Smearing bounds for a quantum plasma of four species

Point charges Z fill space on a rigid background of charge density −3/(4πr_s³), with Coulomb forces, in Hartree units. We bound the ground-state energy per particle, ε, at r_s = 0.03, 0.3, 2 and 8.

Species | Fixed share | Z | Mass | Statistics
A | 0.1 | 1 | 1 | Bose
B | 0.4 | 2 | 2 | Fermi, one flavour
C | 0.4 | 4 | 3 | Fermi, one flavour
D | 0.1 | 5 | 4 | Bose

Bounds are rounded outwards (lower ones down, upper ones up), and each species' trial energy is rounded up. Gaps come from the printed numbers.

Following Lieb and Narnhofer, smear each charge over a radius R, with a share Q(y) of it within yR. By Newton's theorem that lowers the repulsion, and with the self-energies Z²α/R added the electrostatic energy is positive. Here α = (1 + ∫₀¹Q²/y² dy)/2. The background costs ZβR²/(2r_s³) more, with β = ∫₀¹y² dQ. The best R = r_s∛(Zα/β) bounds the potential energy by −cZ^(5/3)/r_s, where c = (3/2)∛(α²β).

(a) The density ∝ (1 + 3y²)(1 − y²)²/y has Q = (12/7)y² + (6/7)y⁴ − (20/7)y⁶ + (9/7)y⁸, so Q²/y² = (144/49)y² + (144/49)y⁴ − (444/49)y⁶ − (24/49)y⁸ + (508/49)y¹⁰ − (360/49)y¹² + (81/49)y¹⁴. Then 2α = 1 + 48/49 + 144/245 − 444/343 − 8/147 + 508/539 − 360/637 + 27/245 = 1255168/735735, and β = 6/7 + 4/7 − 15/7 + 36/35 = 11/35. So ∛(α/β) = 1.395 and c ≤ 0.9173.

(b) The density ∝ (1 + 5y)(1 − y)/y has Q = (6/7)y² + (16/7)y³ − (15/7)y⁴, so Q²/y² = (36/49)y² + (192/49)y³ + (76/49)y⁴ − (480/49)y⁵ + (225/49)y⁶. Then 2α = 1 + 12/49 + 48/49 + 76/245 − 80/49 + 225/343 = 2672/1715, and β = 3/7 + 48/35 − 10/7 = 13/35. So ∛(α/β) = 1.280 and c ≤ 0.9129.

(c) The density ∝ y³(1 + 2y)(1 − y⁵) has Q = (77/90)y⁶ + (22/15)y⁷ − (7/15)y¹¹ − (77/90)y¹², so Q²/y² = (5929/8100)y¹⁰ + (1694/675)y¹¹ + (484/225)y¹² − (539/675)y¹⁵ − (11473/4050)y¹⁶ − (1694/675)y¹⁷ + (49/225)y²⁰ + (539/675)y²¹ + (5929/8100)y²². Then 2α = 1 + 539/8100 + 847/4050 + 484/2925 − 539/10800 − 11473/68850 − 847/6075 + 7/675 + 49/1350 + 5929/186300 = 22997303/19762704, and β = 77/120 + 154/135 − 77/195 − 11/15 = 1837/2808. So ∛(α/β) = 0.9617 and c ≤ 0.9076.

The uniform ball has α = β = 3/5 and c = 9/10, the best of these. Here ⟨Z^(5/3)⟩ = 0.1 + 0.4 × 3.1748 + 0.4 × 10.079 + 0.1 × 14.620 = 6.8635, which one radius for all would raise to ∛(⟨Z²⟩²⟨Z⟩) = ∛(10.6² × 3) = 6.9595. Ideal Fermi seas bound the kinetic energy by (0.4 × 0.22889 + 0.4 × 0.15259)/r_s² = 0.15259/r_s². From above, fermions take the best of a Fermi sea and a polarized determinant of Gaussians on a bcc lattice while bosons take a Bogoliubov state or a bcc crystal of Gaussians. The species are either mixed but independent, or apart in neutral domains, and the table has each one's energy per particle.

r_s | 0.03 | 0.3 | 2 | 8
ε ≥, uniform balls of one radius | −39.3 | −19.19 | −3.094 | −0.7806
ε ≥, (a) | −40.4 | −19.30 | −3.110 | −0.7847
ε ≥, (b) | −39.4 | −19.20 | −3.095 | −0.7809
ε ≥, (c) | −38.1 | −19.07 | −3.077 | −0.7763
ε ≥, uniform balls with R ∝ ∛Z | −36.4 | −18.90 | −3.051 | −0.7698
A mixed | −2.1 (Bogoliubov) | −0.31 (Bogoliubov) | −0.054 (Bogoliubov) | −0.0239 (crystal)
B mixed | 215.1 (sea) | −1.38 (sea) | −0.641 (crystal) | −0.1946 (crystal)
C mixed | 12.3 (sea) | −16.71 (crystal) | −3.214 (crystal) | −0.8595 (crystal)
D mixed | −109.9 (crystal) | −19.86 (crystal) | −3.361 (crystal) | −0.8705 (crystal)
ε ≤, mixed | 79.8 | −9.25 | −1.883 | −0.5110
A apart | −5.2 (Bogoliubov) | −0.82 (Bogoliubov) | −0.157 (Bogoliubov) | −0.0469 (crystal)
B apart | 552.8 (sea) | 0.03 (sea) | −0.892 (crystal) | −0.2891 (crystal)
C apart | 63.9 (sea) | −19.59 (crystal) | −3.901 (crystal) | −1.0519 (crystal)
D apart | −163.1 (Bogoliubov) | −33.41 (crystal) | −5.956 (crystal) | −1.5631 (crystal)
ε ≤, apart | 229.9 | −11.24 | −2.528 | −0.6974
best gap/(0.9⟨Z^(5/3)⟩/r_s) | 56% | 37% | 17% | 9.4%

With each species in its own neutral domain, the kinetic bound becomes 0.31380/r_s², so ε ≥ 142.7 at r_s = 0.03. That exceeds the upper bound, so there they don't separate in that way.